Band bottom of an orthorhombic array of quantum dots with space group Pnma

A particle in the infinite continuum has H = −∇²/(4π²) + V. The cell is spanned by perpendicular vectors of lengths 1, 0.8 and 1.25. With centres in fractional coordinates, V = −0.8 in cubes of side 0.34 (parallel to the axes) centred at (0.2, 1/4, 0.4), (0.3, 3/4, 0.9), (0.7, 1/4, 0.1) and (0.8, 3/4, 0.6); and V = 0 elsewhere. Bound its least energy E₀.

Bounds are rounded outwards (lower ones down, upper ones up), and each term in a sum's upper bound is rounded up. Percentage widths come from the printed numbers.

The cubes fill f = 4×0.34³ ≈ 0.157216 of the cell. So ⟨V⟩ ≈ −0.125773, its variance is σ² ≈ 0.08480, and −0.8 ≤ E₀ ≤ −0.1257. Wave vectors are listed in the reciprocal basis, so exp(2πi G·r) is periodic for integers G = (h, j, l), and |G|² = h² + 1.5625j² + 0.64l². The ground state is periodic, and every wave but the constant has kinetic energy t = |G|² ≥ 0.64. Temple's bound fails, since 0.64 − 0.8 doesn't exceed ⟨V⟩. Capping all those t at 0.64 lowers H to 0.64 + V minus 0.64 times the projector on the constant. So E is a lower bound if 0.64 + V − E is positive, with harmonic mean at least 0.64. At E = −0.3748 that mean is 1/(0.157216/0.2148 + 0.842784/1.0148) ≈ 0.64004.

The Fourier coefficients are V(G) = V f F S, where F is the product of sin x/x at x = π × side × each Cartesian component of G, and S is the mean of exp(−2πi G·r) over the centres. Let w sum |V(G)|² over a set of equivalent G, so that by Parseval the w total σ². Among the first shells, it vanishes for (0, 0, 1), (1, 0, 0), (0, 1, 0) and (1, 1, 0). Off the constant, H ≥ t − 0.8, so by the Schur complement any E below −0.16 with Σ w/(t − 0.8 − E) ≤ ⟨V⟩ − E is a lower bound. Try E = −0.1601, with F and w calculated from unrounded values:

G | count | t | F | S | w | w/(t − 0.6399) ≤
(1, 0, 1) | 4 | 1.64 | 0.724 | −0.25 | 0.002074 | 0.00208
(0, 1, 1) | 4 | 2.2025 | 0.643 | −0.588 | 0.009033 | 0.00579
(0, 0, 2) | 2 | 2.56 | 0.580 | 0.309 | 0.00101 | 0.00053
(1, 1, 1) | 8 | 3.2025 | 0.527 | 0.769 | 0.02084 | 0.00814

The remaining 0.05184, or 61% of σ², has t ≥ 3.56 and adds at most 0.01776. The total, 0.03430, is under ⟨V⟩ − E ≥ 0.03432, so E₀ ≥ −0.1601, which beats −0.3748.

Now keep all waves below t = Λ, and write [g] for a function's matrix in them. Schur's bound subtracts ([V²] − [V]²)/(Λ − 0.8 − E) from [V]. Capping the kinetic energy at Λ replaces [V] by [1/(Λ + V − E)]⁻¹ − Λ + E, since a positive g is at least [1/g]⁻¹. Either way, E is a lower bound if t plus that matrix has no eigenvalue below E.

waves | Λ | Ritz (upper) | Schur | capped | width/(⟨V⟩ − E₀) | time
1 | 0.640 | −0.12 | −0.44 | −0.38 | 1226% | 6 ms
15 | 2.56 | −0.131 | −0.173 | −0.169 | 179% | 6 ms
51 | 5.56 | −0.1444 | −0.1534 | −0.1526 | 39% | 9 ms
143 | 10.9 | −0.1462 | −0.1493 | −0.1492 | 14% | 36 ms
413 | 21.0 | −0.1467 | −0.1479 | −0.1479 | 5.7% | 0.3 s
987 | 38.6 | −0.14698 | −0.14744 | −0.14743 | 2.1% | 2.4 s

So −0.14743 ≤ E₀ ≤ −0.14698. The table's percentages take ⟨V⟩ − E₀ as 0.021207. From 143 waves on, the width falls about as Λ^−1.5. The Ritz state has kinetic energy 0.024, and 21% of its weight in the cubes, which fill 16%.

Second-order perturbation theory has Σw/t ≈ 0.00126 + 0.00410 + 0.00039 + 0.00651, plus at most 0.01457. Its energy, in [−0.1527, −0.1380], isn't placed on either side of E₀ by these bounds.

At other strengths:

V scaled by | ⟨V⟩ | capped, one wave | E₀ from 413 waves
−1 | 0.1258 | 0.0582 | [0.10870, 0.10949]
0.25 | −0.0314 | −0.0418 | [−0.03270, −0.03263]
1 | −0.1258 | −0.3748 | [−0.1479, −0.1467]
4 | −0.5031 | −2.6802 | [−1.004, −0.976]